Temple's bound with a proved gap for an open chain of 10 sites in the Hubbard model

The 10 sites have one orbital each, and the nine bonds are 1–2–…–10. The Hamiltonian is H = −t Σ hᵢⱼ + U Σ nᵢ↑nᵢ↓, where hᵢⱼ = Σσ (c†ᵢσ cⱼσ + h.c.) hops along a bond. Here t = 1 and U = 6, so energies are in units of t.

With five electrons and total spin 3/2, this finite lattice model has 1,848 multiplets, with energies E₀ ≤ E₁ ≤ …. We bound E₀ from both sides, using only products of the Hamiltonian with vectors.

Bounds are rounded outwards: lower ones (including Temple's ρ) down, and upper ones (the mean energies) up. Differences and percentages come from the printed numbers.

Temple's inequality says that a state with mean energy m and variance σ² gives E₀ ≥ m − σ²/(ρ − m), provided that m < ρ ≤ E₁. It follows from ⟨(H − E₀)(H − ρ)⟩ ≥ 0. A Ritz value for E₁ is an upper bound, so it can't serve as ρ. But the repulsion is positive, so no level Eⱼ falls as U grows, and at U = 0 all are known. The one-electron levels are ±1.9190, ±1.6825, ±1.3097, ±0.8308 and ±0.2846. Listing their occupations from the lowest up, the free quartets begin:

level | occupations | energy
E₀ | 2111 | −7.6610
E₁ | 1211 | −7.4245
E₂ | 21101 | −7.1148
E₃ | 1121 | −7.0517
E₄ | 12101 | −6.8783
E₅ | 21011 | −6.6359
E₆ | 1112 | −6.5728
E₇ | 211001 | −6.5456
E₈ | 11201 | −6.5055
E₉ | 12011 | −6.3994
E₁₀ | 121001 | −6.3091
E₁₁ | 20111 | −6.2631
E₁₂ | 210101 | −6.0667
E₁₃–E₁₆ | 11111 | −6.0266
E₁₇ | 2110001 | −5.9994
E₁₈ | 112001 | −5.9363

The free E₁ gives ρ = −7.425, but at U = 6 the best trial state has m = −6.544333, which is above it. So start from E₁₈ ≥ −5.937 and raise U in steps, with the start and the steps planned from the numerical low spectrum up to the final U. Eⱼ ≥ x means that at most j levels lie below x, so finding i of them in a window under x leaves at most j − i below the window, there and at all larger U. Residuals verify each value to 10⁻⁴ (0.06 s in all, without the planning).

U | known | eigenvalues found below that | conclusion
0.1 | E₁₈ ≥ −5.937 | −5.9590, −5.9818, −5.9819, −5.9822, −5.9830, −6.0263 | E₁₂ ≥ −6.027
0.6 | E₁₂ ≥ −6.027 | −6.0341, −6.0856, −6.1741, −6.2876, −6.3196, −6.3798, −6.4095 | E₅ ≥ −6.410
1.4 | E₅ ≥ −6.410 | −6.4210 | E₄ ≥ −6.422
2.3 | E₄ ≥ −6.422 | −6.4338, −6.4852 | E₂ ≥ −6.486
4.8 | E₂ ≥ −6.486 | −6.4910 | E₁ ≥ −6.492

So ρ = −6.492 is valid at U = 6, whereas such a chain from E₁₃ or E₁₇ is estimated to end near −6.51. The trial states are Lanczos vectors grown from the free ground quartet, which has Σ⟨nᵢ↑nᵢ↓⟩ = 2×0.00464 + 2×0.02581 + 2×0.03630 + 2×0.06723 + 2×0.07057 = 0.40910, and so m ≈ −7.6610 + 6×0.40910. The tridiagonal matrix begins with −5.21, 1.10, −2.03, 0.95, −1.40 on its diagonal and 2.95, 1.75, 3.14, 2.73 beside it. Lehmann's bound is Temple's for the vector of the same Krylov space that makes it highest. Widths are shares of the 1.34 that m gains in all.

Lanczos steps | m ≥ E₀ | σ² | ρ − m | Temple | width | Lehmann | width
0 | −5.206 | 8.70 | −1.286 | no bound | – | no bound | –
1 | −6.370 | 0.415 | −0.122 | no bound | – | no bound | –
2 | −6.471 | 0.233 | −0.021 | no bound | – | no bound | –
3 | −6.5157 | 0.0631 | 0.0237 | −9.18 | 199% | −8.68 | 162%
4 | −6.5325 | 0.0412 | 0.0405 | −7.55 | 76% | −7.13 | 45%
6 | −6.5424 | 0.00682 | 0.0504 | −6.68 | 10% | −6.615 | 5.4%
8 | −6.543 | 0.00143 | 0.051 | −6.572 | 2.2% | −6.558 | 1.1%
10 | −6.5442 | 0.000372 | 0.0522 | −6.5514 | 0.54% | −6.5473 | 0.23%
12 | −6.54430 | 0.00010 | 0.05230 | −6.5463 | 0.15% | −6.54514 | 0.063%
15 | −6.544333 | 0.0000097 | 0.052333 | −6.54452 | 0.014% | −6.544424 | 0.0068%

Taking E₀ ≈ −6.544333, after six steps the upper bound is off by 0.0019 and Temple's by 0.14. The inequality allows the admixed states to sit at ρ, 0.0523 above E₀, while their typical excitation energy σ²/(m − E₀) is 0.00682/0.0019 ≈ 3.6. The numerical E₁ ≈ −6.414 in place of ρ would narrow Temple's last bracket by a factor of 2.49. Temple's last bound is −6.54452, and Lehmann's best gives −6.544424 ≤ E₀ ≤ −6.544333. This quartet is nondegenerate, with the next at least 0.052333 higher.